Stretching zero-point energy of chloroacetyl fluoride

Consider the 6 bonds of chloroacetyl fluoride (SMILES O=C(F)CCl), with the dihedral Cl–C–C–O near 135°, leaving out all other motion: 1 is C–Cl (1.793 Å, a = 1.66 Å⁻¹); 2 is C–C (1.512 Å, a = 1.86 Å⁻¹); 3 is C–O (1.185 Å, a = 2.26 Å⁻¹); 4 is C–F (1.341 Å, a = 2.24 Å⁻¹); 5 is C–H (1.101 Å, a = 1.95 Å⁻¹); 6 is C–H (1.096 Å, a = 1.93 Å⁻¹). With Δrᵢ a bond's extension and aᵢ its Morse parameter, let xᵢ = aᵢΔrᵢ ∈ ℝ, pᵢ = −i∂/∂xᵢ and yᵢ = 1 − exp(−xᵢ). Wilson's kinetic matrix and B3LYP/def2-SVP force constants, rounded and without couplings under 0.4%, give symmetric matrices g and f. In cm⁻¹, H = p·gp + y·fy, with

p·gp = 5.2p₁² + 9.72p₂² + 12.6p₃² + 11.5p₄² + 68.9p₅² + 67.5p₆² − 3.4p₁p₂ − 2.8p₁p₅ − 3p₁p₆ − 7p₂p₃ − 4.4p₂p₄ − 3.3p₂p₅ − 3.2p₂p₆ − 7.5p₃p₄ − 3.5p₅p₆,
y·fy = 31000y₁² + 32700y₂² + 76000y₃² + 29700y₄² + 35100y₅² + 37100y₆² + 3700y₁y₂ + 850y₁y₄ + 1200y₁y₅ + 950y₁y₆ + 6600y₂y₃ + 4600y₂y₄ + 1100y₂y₅ + 13000y₃y₄.

Bound its lowest eigenvalue E. All claims are about this model, not about experiment.

Bounds, including any figure marked "at least", are rounded outwards (lower ones down, upper ones up); within lower bounds, ε and d·η/2 are rounded up, and the bonds' energies down. The percentages below come from the printed numbers.

Uncoupled, each bond would be a Morse oscillator with energy √(gᵢᵢfᵢᵢ) − gᵢᵢ/4, in all 400.197 + 561.347 + 975.420 + 581.548 + 1537.892 + 1565.607 = 5622.011. Since |2gᵢⱼpᵢpⱼ| ≤ ε(gᵢᵢpᵢ² + gⱼⱼpⱼ²) for ε = |gᵢⱼ|/√(gᵢᵢgⱼⱼ), and likewise for f, paying for the cross terms leaves the shares (0.605, 0.107, 0.371, 0.479, 0.836, 0.83) of the gᵢᵢ and (0.892, 0.783, 0.796, 0.774, 0.964, 0.985) of the fᵢᵢ. So E ≥ 294.15 + 162.92 + 530.61 + 354.47 + 1381.66 + 1416.84 = 4140.65, and with one quantum in bond 2 the next level is at least 4464.94.

Completing a square with any vector field F(x) gives p·gp ≥ div F − F·g⁻¹F. Take F = N(y − η) for a matrix N with diagonal d, so that div F = Σdᵢ(1 − yᵢ), and put η = f⁻¹d/2. What remains is a quadratic form, and

E ≥ tr N − d·η/2 whenever f − Nᵀg⁻¹N ⪰ 0.

For N = diag(274.2, 283.8, 692.2, 403.7, 1458.6, 1477) that matrix has the pivots 15100, 21000, 21100, 8610, 2590, 0.905, and E ≥ 4589.5 − 33.15. The choice N = √(gf) makes the matrix vanish. Its trace is half the sum of the harmonic frequencies 733.8, 936.3, 1216.8, 1960.6, 3088.3, 3186.5, which before their rounding is at least 5561.11. It has d = (392.12, 529.06, 952.65, 551.20, 1554.31, 1581.78) and η = (0.00509, 0.00636, 0.00535, 0.00754, 0.0220, 0.0213), whose unrounded values give d·η/2 ≤ 41.18.

From above, take the product of exp(−bᵢ(1 − mᵢ)xᵢ + bᵢyᵢ), with b = (77.21, 58, 77.66, 50.82, 22.57, 23.44) and means ⟨y⟩ = m = (0.00521, 0.00684, 0.00545, 0.00804, 0.022, 0.0213). Its energy is 2790.79 (kinetic) + 2791.18 (variances) + 42.01 (m·fm). Ritz's method multiplies it by polynomials in y. Each distance below is to the best opposite bound, 5519.93 or 5520.29, relative to the anharmonic correction 41.18.

method | bound | distance | time
N diagonal | ≥ 4556.35 | 2340% | 20 ms
N on bonds that meet (24 entries) | ≥ 5505.9 | 35% | 30 ms
N full (36 entries) | ≥ 5519.93 | 0.87% | 9 ms
degree 0 (1 function) | ≤ 5624.0 | 253% | 40 ms
degree 2 (28 functions) | ≤ 5529.4 | 23% | 50 ms
degree 4 (210 functions) | ≤ 5521.2 | 3.1% | 60 ms
degree 6 (924 functions) | ≤ 5520.38 | 1.1% | 90 ms
degree 8 (3003 functions) | ≤ 5520.29 | 0.87% | 200 ms

Temple's inequality cannot start, since 4464.94 is 1060 below the trial energy. So 5519.93 ≤ E ≤ 5520.29 for chloroacetyl fluoride, and the uncoupled value is too high by at least 100.

Forcing some entries of N to zero, and maximizing its trace again, shows what the 5 kinds of pair with the largest |NᵢⱼNⱼᵢ| are worth; the loss is the fall in the lower bound. Couplings are relative to the geometric mean of the diagonal, and the correlation of the y's is the Ritz state's.

pairs | bonds | in g | in f | correlation | loss
(2,3) | C–C, C–O | −0.316 | 0.066 | −0.188 | 200
(3,4) | C–O, C–F | −0.312 | 0.137 | −0.222 | 150
(2,4) | C–C, C–F | −0.208 | 0.074 | −0.159 | 110
(1,2) | C–Cl, C–C | −0.239 | 0.058 | −0.157 | 85
(2,6) | C–C, C–H | −0.062 | 0 | −0.029 | 32

For other masses, recalculate the full N, and the Ritz value at degree 8 with b and m adapted to the new g. A deuteron on bond 5 makes g₅₅ = 37.12 and 5112.00 ≤ E ≤ 5112.35. A deuteron on bond 6 makes g₆₆ = 36.37 and 5104.69 ≤ E ≤ 5105.04. In this model deuterium therefore prefers bond 6 (C–H), by at least 6.9 cm⁻¹.

Gaps and ratios use the printed bounds unless stated. Intermediate decimals and uncertified values are each rounded from full precision. The final lower bound is that of the full N, kept to eight decimals.